Uncertainty principles compared for a Coulomb-plus-quartic potential in three dimensions

A particle in three dimensions has H = −∇² + V with V = r⁴ − 6/r (ħ²/2m = 1). E₀ is its lowest energy with angular momentum ℓ = 1. Find which inequalities for the kinetic energy T bound E₀, and how well.

Bounds are rounded outwards (lower ones down, upper ones up). Gaps and percentages come from the rounded numbers as printed.

Writing ψ = rYf(r), with Y a spherical harmonic, makes f a radial function in 5 dimensions, with ∇²f = f″ + 4f′/r and weight r⁴.

The radial field r^q has divergence (q + 4)r^(q − 1), so Cauchy–Schwarz gives 4T⟨r^(2q)⟩ ≥ (q + 4)²⟨r^(q − 1)⟩². The power means ⟨r^k⟩^(1/k) grow with k.

Hardy, q = −1. T ≥ (9/4)⟨1/r²⟩, so H ≥ U = r⁴ − 6/r + 9/(4r²), and
  r²(U + 15/4) = r⁶ + 15r²/4 − 6r + 9/4 = (r − 2/3)²(r⁴ + 4r³/3 + 4r²/3 + 32r/27 + 9551/4212) + (289/117)(r − 217/306)² ≥ 0
gives E₀ ≥ −15/4 = −3.75.

Coulomb, q = 0. With s = 1/⟨1/r⟩, T ≥ 4/s², while ⟨r⁴⟩ ≥ s⁴ and ⟨1/r⟩ = 1/s. So ⟨H⟩ ≥ F = s⁴ − 6/s + 4/s², and
  s²(F + 7/6) = s⁶ + 7s²/6 − 6s + 4 = (s − 11/12)²(s⁴ + 11s³/6 + 121s²/48 + 1331s/432 + 97397/20736) + 923s/41472 + 158899/2985984 ≥ 0
gives E₀ ≥ −7/6 > −1.17.

Heisenberg, q = 1. With s = √⟨r²⟩, T ≥ 25/(4s²). But ⟨1/r⟩ ≥ 1/s points the wrong way for −6/r, so the minimum of s⁴ − 6/s + 25/(4s²), about 1.162, is not shown to be a bound. Numerically it lies above E₀.

Sharing T. A share α holds off the attraction, as αT − 6⟨1/r⟩ ≥ −9/(4α) by q = 0, and the rest uses q = 1, with s = √⟨r²⟩ and T ≥ 25/(4s²). The best share is near 0.62. For α = 2/3 the rest is at least F = s⁴ + 25/(12s²), and
  s²(F − 77/25) = s⁶ − 77s²/25 + 25/12 = s²(s² − 1)² + 2(s² − 51/50)² + 19/7500 ≥ 0
gives E₀ ≥ −27/8 + 77/25 = −59/200 > −0.30.

Upper bound. The mean energy of any trial state is at least E₀. The state f = e^(−a²r²/2) has ⟨rⁿ⁺²⟩/⟨rⁿ⟩ = (n + 5)/(2a²) and ⟨r⟩ = 8/(3√π·a), and kinetic energy 5a²/2. So ⟨H⟩ = 5a²/2 + 35/(4a⁴) − 8a/√π, which has a minimum near a = 1.59, and a = 8/5 gives E₀ ≤ 32/5 + 21875/16384 − 64/(5√π) < 0.52.

So −0.30 ≤ E₀ ≤ 0.52, a gap of 13% of the kinetic energy (6.50). Numerically (uncertified) E₀ ≈ 0.429. On the same scale the lower bounds −3.75, −1.17 and −0.30 miss it by 64%, 25% and 11%, and the upper by 1.4%.